13 repelling beads joined by 24 springs

Classical beads a to m move in a plane. Each of the springs ab, ac, ad, al, bc, bd, bj, cd, de, ef, eg, em, fg, fl, fm, gh, gm, hi, hj, hk, ij, ik, il, jk has the energy r²/2, and each of the 78 pairs of beads adds −ln r, r being their distance. Springs can cross. Enclose the lowest energy E₀.

Bounds are rounded outwards (lower ones down, upper ones up), the best c down, and energies in other dimensions up. Unless stated otherwise, gaps come from the printed bounds, and shares of the gap are rounded so that they add up.

For any w > 0, −ln r ≥ m(w) − wr²/2 with m = (1 + ln w)/2, and equality at w = 1/r². Giving each pair a weight w leaves Σ m(w) plus a quadratic form in the positions, with the matrix Ω = L − L(w), where L is the springs' graph Laplacian and L(w) that of the weights. So Ω ⪰ 0 proves E₀ ≥ Σ m(w).

Equal weights. The degrees are 4, 4, 3, 4, 4, 4, 4, 4, 4, 4, 3, 3, 3, and det(λ − L) = λ(λ − 4)³(λ − 6)(λ² − 8λ + 13)(λ³ − 11λ² + 34λ − 21)². Its lowest nonzero root, 0.81806, must cover the eigenvalue 13w of L(w), so w = 0.06292 (rounded down) and E₀ ≥ −68.87.

Paths. There are 24, 30, 24 pairs at graph distances D = 1, 2, 3. Try w = c/D². By Cauchy–Schwarz a pair's r² is at most D times the sum of r² along a shortest path, so it loads each spring there by c/D, shared equally among such paths. The loads, divided by c, are
bj de gh: 1 + 6/2 + (13/2)/3 = 6.1667
al fl il: 1 + 5/2 + 4/3 = 4.8333
bd eg hj: 1 + 2/2 + (9/2)/3 = 3.5
ab ad ef fg hi ij: 1 + 2/2 + (3/2)/3 = 2.5
bc cd em gm hk jk: 1 + 1/2 + (5/2)/3 = 2.3333
ac fm ik: 1 + 1/2 + 1/3 = 1.8333
Loads up to 1 keep Ω ⪰ 0, so c ≈ 0.1622. The unrounded c gives m ≈ −0.4096, −1.1027, −1.5082 and E₀ ≥ −79.11. Testing Ω directly allows c = 0.2818, for −57.56.

Free weights. E is convex in the Gram matrix of the beads, so its minimum in 12 dimensions is easy to find, and its unrounded distances give the best w, here rounded down.
pairs | D | r | w | m | r in 2D
ab ad ef fg hi ij | 1 | 1.180 | 0.717 | 0.3337 | 0.96
ac fm ik | 1 | 1.272 | 0.617 | 0.2586 | 1.17
al fl il | 1 | 2.386 | 0.175 | −0.3715 | 2.31
bc cd em gm hk jk | 1 | 1.456 | 0.472 | 0.1246 | 1.52
bd eg hj | 1 | 1.680 | 0.354 | −0.0192 | 1.91
bj de gh | 1 | 2.974 | 0.113 | −0.5902 | 3.03
ae aj bi df fh gi | 2 | 3.651 | 0.075 | −0.7951 | 3.61
af ai fi | 2 | 4.013 | 0.062 | −0.8903 | 4.01
be bh dg dj eh gj | 2 | 4.082 | 0.06 | −0.9067 | 4.32
bk ce cj dm gk hm | 2 | 4.421 | 0.0511 | −0.9870 | 4.54
bl dl el gl hl jl | 2 | 2.735 | 0.133 | −0.5087 | 2.49
cl kl lm | 2 | 3.611 | 0.0766 | −0.7846 | 3.48
ag ah bf di ei fj | 3 | 4.480 | 0.0498 | −0.9999 | 4.55
ak am cf ci fk im | 3 | 5.014 | 0.0397 | −1.1132 | 5.05
bg dh ej | 3 | 4.654 | 0.0461 | −1.0385 | 4.94
bm cg ch dk ek jm | 3 | 5.422 | 0.034 | −1.1907 | 5.67
ck cm km | 3 | 5.861 | 0.0291 | −1.2685 | 6.03
Ω has the diagonal 1.321, 1.835, 1.055, 1.835, 1.835, 1.321, 1.835, 1.835, 1.321, 1.835, 1.055, 1.447, 1.055, and exact elimination finds only the positive pivots 1.32, 1.77, 0.734, 0.501, 0.764, 1.22, 1.43, 1.21, 0.938, 0.03, 0.003, 0.003. So E₀ ≥ −50.38. Weights of 14 digits (0.01 s) give −50.33, and with the best of 150 descents in 2D,
−50.33 ≤ E₀ ≤ −49.84.

Relative to the spring energy, which the virial theorem fixes at 39, the gap is 49% with equal weights, 75% with paths, 20% with the best c and 1.3% with free weights. The relaxed optimum spans 3 dimensions (numerically), with Σx² = 41.9, 41.9, 2.62 along its principal axes. The trial has Σx² = 44.8, 44.8. Of the gap, from unrounded values, 11.4% is the quadratic form Ω, and the tangents lose 88.6%, led by the rows of ab (47.9%), bd (11.5%) and bl (10.2%). The best energies found in 1D (−28.90) and in 3D (−50.32) obey the same bound.